Charge transfer with three strictly correlated electrons on 7 sites of a triangular lattice

A finite lattice model has three electrons, at most one per site. Along two unit vectors at 60°, the sites are A (2,0), B (3,0), C (1,1), D (2,1), E (0,2), F (1,2), G (2,2):

    A B
   C D
  E F G

The screened pair energy 120 exp(−r/5)/r is rounded to w = 98, 49, 40, 27 at squared distances r² = 1, 3, 4, 7. For 0 ≤ x ≤ 1 the mean occupations are ρ = A x, B 0.4, C 0.7, D 1 − x, E 0.4, F 0.3, G 0.2. A plan is a mixture of configurations (lists of occupied sites) with these means, and V(x) is the least mean repulsion of any plan.

The pair energies are
   B  C  D  E  F  G
A 98 98 98 40 49 40
B    49 98 27 40 49
C       98 98 98 49
D          49 98 98
E             98 40
F                98

Lower bounds. For a potential u on the sites, let c be the least of repulsion minus summed u over the 35 configurations. Averaging over a plan gives V(x) ≥ c + Σ u_i ρ_i(x), a line of slope u_A − u_D. Each u below is optimal at the stated x, and a configuration that attains c is in brackets.
1. At x = 0, u = (13, 0, 71, 107, 0, 49, 0) has c = 187 − 120 = 67 (ADE) and Σuρ = 171.4 − 94x, so V ≥ 238.4 − 94x.
2. At x = 1, u = (120, 58, 129, 80, 49, 58, 0) has c = 245 − 307 = −62 (ABC) and Σuρ = 230.5 + 40x, so V ≥ 168.5 + 40x.
3. Lines 1 and 2 cross at x ≈ 0.52, where u = (85, 36, 143, 107, 36, 49, 0) has c = 294 − 335 = −41 (ACD) and Σuρ = 250.6 − 22x, so V ≥ 209.6 − 22x.
4. Lines 1 and 3 cross at x = 0.4, where u = (40, 0, 98, 98, 0, 40, 0) has c = 187 − 138 = 49 (ACG) and Σuρ = 178.6 − 58x, so V ≥ 227.6 − 58x.
5. Lines 2 and 3 cross at x ≈ 0.66, where u = (116, 58, 152, 107, 45, 58, 0) has c = 245 − 326 = −81 (ABC) and Σuρ = 272 + 9x, so V ≥ 191 + 9x.
6. Lines 2 and 5 cross at x ≈ 0.73, where u = (116, 58, 125, 80, 45, 58, 0) has c = 245 − 299 = −54 (ABC) and Σuρ = 226.1 + 36x, so V ≥ 172.1 + 36x.

Upper bounds. At both ends, and wherever the highest line changes, a plan attains it:
x = 0: 0.3 BDE + 0.3 CDF + 0.2 CDG + 0.1 BCD + 0.1 CDE costs 0.3·174 + 0.3·294 + 0.2·245 + 0.1·245 + 0.1·245 = 238.4.
Lines 1 and 4, x = 10.8/36 = 0.3: 0.3 ADE + 0.3 BCF + 0.2 CDG + 0.1 BCD + 0.1 CDE costs 0.3·187 + 0.3·187 + 0.2·245 + 0.1·245 + 0.1·245 = 210.2.
Lines 4 and 3, x = 18/36 = 0.5: 0.3 ADE + 0.3 BCF + 0.2 ACG + 0.1 BCD + 0.1 CDE costs 0.3·187 + 0.3·187 + 0.2·187 + 0.1·245 + 0.1·245 = 198.6.
Lines 3 and 5, x = 18.6/31 = 0.6: 0.3 ADE + 0.3 BCF + 0.2 ACG + 0.1 ACD + 0.1 BCE costs 0.3·187 + 0.3·187 + 0.2·187 + 0.1·294 + 0.1·174 = 196.4.
Lines 5 and 6, x = 18.9/27 = 0.7: 0.3 ADE + 0.2 ACG + 0.2 BCF + 0.1 ABC + 0.1 ACF + 0.1 BCE costs 0.3·187 + 0.2·187 + 0.2·187 + 0.1·245 + 0.1·245 + 0.1·174 = 197.3.
Lines 6 and 2, x = 3.6/4 = 0.9: 0.3 ACF + 0.2 ABE + 0.2 ACG + 0.1 ABC + 0.1 ADE + 0.1 BCE costs 0.3·245 + 0.2·165 + 0.2·187 + 0.1·245 + 0.1·187 + 0.1·174 = 204.5.
x = 1: 0.3 ABE + 0.3 ACF + 0.2 ACG + 0.1 ABC + 0.1 ACE costs 0.3·165 + 0.3·245 + 0.2·187 + 0.1·245 + 0.1·236 = 208.5.
Mixing neighbouring plans attains it in between, so V is exact throughout. Its greatest sag below its end-to-end chord is 24.85, and relative to that the largest gap was 35% with 2 lines, 14% with 3, 7.8% with 4 and 2.8% with 5.

At a kink two potentials are optimal, so their difference stops a combination of counts n from fluctuating:
x | slope | in every optimal plan
0.3 | −94 → −58 | 3n(AC) − n(DF) = 2
0.5 | −58 → −22 | 4n(AC) + 3n(BE) − n(G) = 7, and also n(DFG) = 1
0.6 | −22 → 9 | 22n(A) + 13n(B) − 9n(DG) = 13, and also n(AB) = 1
0.7 | 9 → 36 | n(CD) = 1
0.9 | 36 → 40 | n(ACE) = 2
For any bias b between −94 and −58, V(x) − bx is least at x = 0.3.